A parabolic quantum dot with Rashba coupling in a magnetic field

An electron in the continuum plane has H = ½π² + 1.125r² + 2(σ_xπ_y − σ_yπ_x) − 0.1σ_z, with π = p + 2(−y, x) for a field B = 4, Pauli matrices σ and ħ = m = e = 1. Enclose E, the second level with J = L_z + σ_z/2 = 1/2.

Bounds, including intermediate ones, are rounded outwards (lower ones down, upper ones up). Relative gaps and percentages come from the printed numbers.

The Fock–Darwin frequencies are Ω = √(2.25 + 4) = 2.5 and Ω ± B/2 = 4.5 and 0.5. With n₊ and n₋ circular quanta, L_z = n₊ − n₋ and the energy is 2.5 + 4.5n₊ + ½n₋ − 0.1σ_z. The coupling raises n₊ while turning ↑ to ↓, with the squared element (2·4.5)²(n₊ + 1)/2.5 = 32.4(n₊ + 1), and raises n₋ while turning ↓ to ↑, with 0.4(n₋ + 1). The sector is a chain with energies aᵢ and bonds bᵢ from i to i + 1:
i | n₊, n₋, spin | aᵢ | bᵢ²
0 | 0, 0, ↑ | 2.4 | 32.4
1 | 1, 0, ↓ | 7.1 | 0.4
2 | 1, 1, ↑ | 7.4 | 64.8
3 | 2, 1, ↓ | 12.1 | 0.8
4 | 2, 2, ↑ | 12.4 | 97.2
5 | 3, 2, ↓ | 17.1 | 1.2
6 | 3, 3, ↑ | 17.4 | 129.6
7 | 4, 3, ↓ | 22.1 | 1.6
8 | 4, 4, ↑ | 22.4 | 162
9 | 5, 4, ↓ | 27.1 | 2

Cutting the chain gives upper bounds. For lower bounds, Cauchy–Schwarz trades each bond b of the tail for shifts −w and −b²/w of its two sites. If the tail then stays above ε, there are at most as many levels below ε as negative pivots dᵢ = aᵢ − ε − bᵢ²/dᵢ₊₁.

Keep 4 sites, with w alternating between 0.18 and 6.5 from b₃ on. Site 4 becomes 12.4 − 6.5 − 0.8/0.18 ≥ 1.455, and site 5 becomes 17.1 − 0.18 − 97.2/6.5 ≥ 1.966. Every two sites these rise by 2.8 and 0.015. At ε = 1.309:
  d₃ = 10.791 − 0.18 ≈ 10.611
  d₂ = 6.091 − 64.8/10.611 ≈ −0.01587
  d₁ = 5.791 + 0.4/0.01587 ≈ 31.0
  d₀ = 1.091 − 32.4/31.0 ≈ 0.046
With one negative pivot, E ≥ 1.309. The plain cut at ε = 1.375 has
  d₃ = 10.725
  d₂ = 6.025 − 64.8/10.725 ≈ −0.01696
  d₁ = 5.725 + 0.4/0.01696 ≈ 29.31
  d₀ = 1.025 − 32.4/29.31 ≈ −0.080
With two negative pivots, E ≤ 1.375.

Keep 8 sites, with w alternating between 0.11 and 6.5 from b₇ on. Site 8 becomes 22.4 − 6.5 − 1.6/0.11 ≥ 1.3545454, and site 9 becomes 27.1 − 0.11 − 162/6.5 ≥ 2.0669230. Every two sites these rise by 1.4 and 0.015. At ε = 1.3153178:
  d₇ = 20.7846822 − 0.11 ≈ 20.6746822
  d₆ = 16.0846822 − 129.6/20.6746822 ≈ 9.8161457
  d₅ = 15.7846822 − 1.2/9.8161457 ≈ 15.66243463
  d₄ = 11.0846822 − 97.2/15.66243463 ≈ 4.87875047
  d₃ = 10.7846822 − 0.8/4.87875047 ≈ 10.6207057874
  d₂ = 6.0846822 − 64.8/10.6207057874 ≈ −0.0166072338
  d₁ = 5.7846822 + 0.4/0.0166072338 ≈ 29.870572
  d₀ = 1.0846822 − 32.4/29.870572 ≈ 0.0000026
With one negative pivot, E ≥ 1.3153178. The plain cut at ε = 1.3153198 has
  d₇ = 20.7846802
  d₆ = 16.0846802 − 129.6/20.7846802 ≈ 9.84931845
  d₅ = 15.7846802 − 1.2/9.84931845 ≈ 15.662844359
  d₄ = 11.0846802 − 97.2/15.662844359 ≈ 4.878910815
  d₃ = 10.7846802 − 0.8/4.878910815 ≈ 10.620709176
  d₂ = 6.0846802 − 64.8/10.620709176 ≈ −0.016607287
  d₁ = 5.7846802 + 0.4/0.016607287 ≈ 29.870493
  d₀ = 1.0846802 − 32.4/29.870493 ≈ −0.0000023
With two negative pivots, E ≤ 1.3153198.

In exact arithmetic, with gaps relative to the oscillator energy 2.5:
sites | first w | lower | upper | relative gap | seconds
2 | 1.5 | 0 | 11 | 4.4 | 0.02
3 | 6.5 | 0.8 | 7.5 | 2.7 | 0.03
4 | 0.18 | 1.309 | 1.375 | 0.026 | 0.04
5 | 6.5 | 1.311 | 1.349 | 0.015 | 0.04
6 | 0.13 | 1.31528 | 1.31589 | 2.4e-4 | 0.04
8 | 0.11 | 1.3153178 | 1.3153198 | 8.0e-7 | 0.05
10 | 0.11 | 1.3153178608 | 1.3153178644 | 1.4e-9 | 0.05

The eigenstate's weights on sites 0 to 7 are about 0.0117, 4.3e-4, 0.6168, 0.3543, 0.0119, 0.0047, 5.9e-5 and 1.8e-5 (uncertified). They give ⟨σ_z⟩ ≈ 0.281. Second-order perturbation theory from site 1 gives 7.1 + 32.4/4.7 − 0.4/0.3 ≈ 12.660, which is above the best upper bound by 454% of 2.5.

The lowest level at six values of J:
J | without the coupling | lower | upper
3/2 | 6.9 | 0.83448 | 0.83449
1/2 | 2.4 | −1.43907 | −1.43906
−1/2 | 2.6 | −1.04375 | −1.04374
−3/2 | 3.1 | −0.64287 | −0.64286
−5/2 | 3.6 | −0.23723 | −0.23722
−7/2 | 4.1 | 0.17252 | 0.17253
Of these, J = 1/2 is the lowest.